Lower bounds from smaller clusters, for t K⁺ K⁻ K⁻

Four point charges move in continuous three-dimensional space, with H = Σ pᵢ²/2mᵢ + Σᵢ<ⱼ qᵢqⱼ/rᵢⱼ and ħ = 1. Particles 1 to 4 are t, K⁺, K⁻, K⁻, with charges +1, +1, −1, −1 and masses 26.58, 4.672, 4.672, 4.672 in muon masses, so that energies are in muonic hartree. Only Coulomb forces act, and nothing decays. E is the bottom of the spectrum, at zero total momentum, with identical particles symmetric in space. Labels such as 13 name groups of particles. Bound E by splitting H.

Bounds are rounded outwards (lower ones down, upper ones up), with each ν in the sums over pairs rounded down. Gaps, and percentages of them, come from the printed numbers.

If H is split into pieces, E is at least the sum of their ground energies. An attraction −g/r with kinetic energy νk²/2, where the momentum k is conjugate to the separation, has the ground energy −g²/(2ν). An isolated pair has ν = 1/mᵢ + 1/mⱼ:
attracting pairs | g | ν | energy alone
13, 14 | 1 | 1/26.58 + 1/4.672 | −1.987
23, 24 | 1 | 1/4.672 + 1/4.672 | −1.168

Drop the repulsions (12, 34) and divide each particle's kinetic energy equally among its attractions. Rounded down, the pairs get ν₁₃ = ν₁₄ = 0.1258; ν₂₃ = ν₂₄ = 0.2140, so E ≥ −½[2 × 1/0.1258 + 2 × 1/0.2140] ≥ −12.623. Better, particle 1 gives 0.5 to 13 and 0.5 to 14; 2 gives 0.5 to 23 and 0.5 to 24; 3 gives 0.71 to 13 and 0.29 to 23; 4 gives 0.71 to 14 and 0.29 to 24. Then ν₁₃ = ν₁₄ = 0.1707; ν₂₃ = ν₂₄ = 0.1690, and E ≥ −½[2 × 1/0.1707 + 2 × 1/0.1690] ≥ −11.776.

At zero total momentum p₁ can be eliminated, and any combination Σcₙpₙ with cⱼ − cᵢ = 1 (and c₁ = 0) is conjugate to the separation of i and j. A semidefinite program picks
k₁₃ = 0.347p₂ + p₃ + 0.15p₄, ν₁₃ = 0.204
k₁₄ = 0.347p₂ + 0.15p₃ + p₄, ν₁₄ = 0.204
k₂₃ = −0.616p₂ + 0.384p₃ − 0.116p₄, ν₂₃ = 0.266
k₂₄ = −0.616p₂ − 0.116p₃ + 0.384p₄, ν₂₄ = 0.266
To three decimals, Σνk² is 0.251p₂² + 0.251p₃² + 0.251p₄² + 0.075p₂·p₃ + 0.075p₂·p₄ + 0.075p₃·p₄, and twice the kinetic energy is 0.252p₂² + 0.252p₃² + 0.252p₄² + 0.075p₂·p₃ + 0.075p₂·p₄ + 0.075p₃·p₄. Unrounded, the latter minus the former is positive semidefinite. So E ≥ −½[2 × 1/0.204 + 2 × 1/0.266] ≥ −8.662.

A triple can also keep part of a repulsion. Each takes a positive part of the kinetic form, which fixes its three ν (rounded here, with their shares of the isolated values; the rest of each is spent in triples that lack that pair). Its energy is at least inf (hφ)/φ for its Hamiltonian h and any φ > 0 (Barta). Here log φ is a polynomial of 255 terms in compactified distances, and Bernstein expansions verify the infimum. With optimized shares:
134: potential −0.61/r₁₃ − 0.61/r₁₄ + 0.66/r₃₄, with ν₁₃ = 0.1327 (53%), ν₁₄ = 0.1327 (53%), ν₃₄ = 0.1200 (28%). Its pair 13 alone would have −1.402, and the triple is above −1.4216.
234: potential −0.36/r₂₃ − 0.36/r₂₄ + 0.34/r₃₄, with ν₂₃ = 0.1465 (34%), ν₂₄ = 0.1465 (34%), ν₃₄ = 0.0059 (1.4%). Its pair 23 alone would have −0.4423, and the triple is above −0.5322.
123 (and likewise 124): potential −0.39/r₁₃ − 0.64/r₂₃ + 0.5/r₁₂, with ν₁₃ = 0.1132 (45%), ν₂₃ = 0.2313 (54%), ν₁₂ = 0.0325 (13%). Its pair 23 alone would have −0.8854, and the triple is above −0.8943.
So E ≥ −1.4216 − 0.5322 − 2 × 0.8943 ≥ −3.743.

Alternatively, keep all six forces. At each distance R of its nuclei, a hydrogen molecule's electrons lie above the clamped curve W(R), which includes 1/R and is bounded below separately. Let −ε(s) be the resulting lower bound on the nuclear motion sk²/2 + W, so that ε(0) = 1.1746. Let 3 and 4 play the molecule's electrons, with an inverse mass of at least a = 0.214, and keep only the relative motion of 1 and 2, whose inverse masses, rounded down, add up to ν = 0.25162. Scaling gives s = ν/a ≥ 1.1, and E ≥ −ε/a = −1.0118/0.214 ≥ −4.729. Better, give a share θ of the whole potential to this molecule, with a = 0.2132, and the rest to a second, of opposite charges, in which 1 and 2 play the electrons, with inverse mass b = 0.03762. What is left lets the nuclei vibrate with s = (0.25162 − 2b)/a ≥ 0.82 and (0.428 − 2a)/b ≥ 0.042. So E ≥ −1.0118θ²/a − 1.1168(1 − θ)²/b, whose maximum, near θ = 0.862, is at least −4.092. The value ε = 1.0118 isn't set by the well, but is all that is proved about W beyond R = 170.

From above, 200 correlated Gaussians give E ≤ −3.284, in ball arithmetic. Relative to that energy:
pieces | E ≥ | gap | seconds
pairs, equal shares | −12.623 | 284% | –
pairs, tuned shares | −11.776 | 259% | –
pairs, mixed momenta | −8.662 | 164% | 0.04
triples | −3.743 | 14% | 81
one hydrogen molecule | −4.729 | 44% | –
two hydrogen molecules | −4.092 | 25% | –
Thus −3.743 ≤ E ≤ −3.284, from the row for triples. Triples close 91% of the gap that pairs leave.

The rest is uncertified. The triples' own trial energies add up to −3.713, so up to about 6.5% of their gap comes from bounding them, and the rest from the splitting. With the repulsions dropped, the best triples would give about −8.38. In the Gaussian state the repulsion is 1.43 (12) and 1.47 (34), or 54% of the pairs' gap of 5.378. Each triple's mean in that state exceeds its bound. The last column is the loss, relative to |E|, of the best splitting without that triple and its copies.
triple | mean | excess, over all copies | loss without it
134 | −1.2940 | 0.1276 | 26%
234 | −0.4095 | 0.1227 | 14%
123 (×2) | −0.7903 | 0.2080 | 63%

The relaxations' optimal ⟨1/r⟩, beside the Gaussian state's:
pairs | coupling | pairs' optimum | triples' optimum | Gaussians
12 | +1 | dropped | 1.3 | 1.43
13, 14 | −1 | 4.90 | 2.9 | 2.86
23, 24 | −1 | 3.76 | 2.0 | 1.87
34 | +1 | dropped | 1.2 | 1.47